Temple and Lehmann bounds for the Morse potential in the s wave

In the continuum in three dimensions, H = −∇² + V(r) (ħ = 1, mass ½), with V(r) = 80(12e^(−2r) − 2e^(−r)). Bound the lowest level E with ℓ = 0, using N-term polynomials in r times r e^(−0.25r) or in r² times r e^(−0.05r²) as reduced radial functions. Errors are relative to the binding energy.

Bounds are rounded outwards (lower ones down, upper ones up), and Temple's parameter ρ is rounded down. Errors and the gap come from the printed numbers.

Temple's bound, E ≥ ⟨H⟩ − σ²/(ρ − ⟨H⟩) with σ² = ⟨H²⟩ − ⟨H⟩², follows from (H − E)(H − ρ) ≥ 0. It needs a ρ above ⟨H⟩ and no higher than the rest of this sector's spectrum. A validated node count allows ρ = −1.18. For reference, node counting gives −4.335 < E < −4.334. The tables give the N-term Ritz upper bound, that state's variance and Temple bound, and Lehmann's lower bound. Brackets give errors from the middle of the node count's interval.

For u = r e^(−0.25r), Hu/u = 0.5/r − 0.0625 − 160e^(−r) + 960e^(−2r). ⟨1/r⟩ = 1/4 = 0.25, ⟨e^(−r)⟩ = 1/27 ≈ 0.03703704 and ⟨e^(−2r)⟩ = 1/125 = 0.008, so ⟨H⟩ ≈ 1.81657. The square is 0.25/r² − 0.0625/r + 0.00390625 − 160e^(−r)/r + 20e^(−r) + 960e^(−2r)/r + 25480e^(−2r) − 307200e^(−3r) + 921600e^(−4r), so ⟨H²⟩ ≈ 0.03 − 0.02 + 0.004 − 4.4 + 0.7 + 9.6 + 203.8 − 895.6 + 1264.2 ≈ 578.3 and σ² ≈ 575.0. As ⟨H⟩ isn't below ρ, there is no lower bound yet.
With u normalized and ru added, the matrices of 1, H and H² are S ≈ [[1, 6], [6, 48]], H ≈ [[1.81657, −2.51085], [−2.51085, −15.8593]] and G ≈ [[578.327, 313.489], [313.489, 255.028]]. From the unrounded entries, Ritz's equation is λ² − 8.45554λ − 2.92617 ≈ 0.
N | Ritz | its σ² | its Temple bound | Lehmann
1 | 1.82 (142%) | 575 | none | none
2 | −0.33 (92%) | 8.48 | none | none
3 | −0.86 (80%) | 9.70 | none | none
4 | −1.4374 (67%) | 22.22 | −87.8 (1930%) | −83.3 (1820%)
6 | −2.11 (51%) | 108 | −119 (2650%) | −58.4 (1250%)
8 | −2.159 (50%) | 120 | −125 (2780%) | −13.07 (202%)
At N = 8 (90 ms), the Ritz state's innermost 1% of probability carries 94% of σ², and its outermost 1% carries under 1%.

For u = r e^(−0.05r²), Hu/u = 0.3 − 0.01r² − 160e^(−r) + 960e^(−2r). ⟨r²⟩ = 15, ⟨e^(−r)⟩ ≈ 0.06863722 and ⟨e^(−2r)⟩ ≈ 0.01388385, so ⟨H⟩ ≈ 2.49654. The square is 0.09 − 0.006r² + 0.0001r⁴ − 96e^(−r) + 3.2r²e^(−r) + 26176e^(−2r) − 19.2r²e^(−2r) − 307200e^(−3r) + 921600e^(−4r), so ⟨H²⟩ ≈ 0.09 − 0.09 + 0.04 − 6.59 + 1.10 + 363.42 − 0.57 − 1437.48 + 1914.13 ≈ 834.05 and σ² ≈ 827.8. As ⟨H⟩ isn't below ρ, there is no lower bound yet.
Adding r²u gives S ≈ [[1, 15], [15, 375]], H ≈ [[2.49654, −25.7619], [−25.7619, −379.83]] and G ≈ [[834.051, 410.322], [410.322, 1396.48]]. From the unrounded entries, Ritz's equation is λ² − 8.86154λ − 10.7462 ≈ 0.
N | Ritz | its σ² | its Temple bound | Lehmann
1 | 2.50 (158%) | 828 | none | none
2 | −1.08 (75%) | 19.4 | none | none
3 | −1.89 (56%) | 11.4 | −18.0 (315%) | −8.64 (99%)
4 | −2.558 (41%) | 7.80 | −8.22 (90%) | −7.08 (63%)
6 | −3.38 (22%) | 17.7 | −11.43 (164%) | −6.92 (60%)
8 | −3.667 (15%) | 38.1 | −19.0 (338%) | −5.84 (35%)
At N = 8 (1.9 s), the Ritz state's innermost 1% of probability carries 92% of σ², and its outermost 1% carries 1%.

With ρ = −1.18, the tables give at best −5.84 ≤ E ≤ −3.667, a gap of 50%.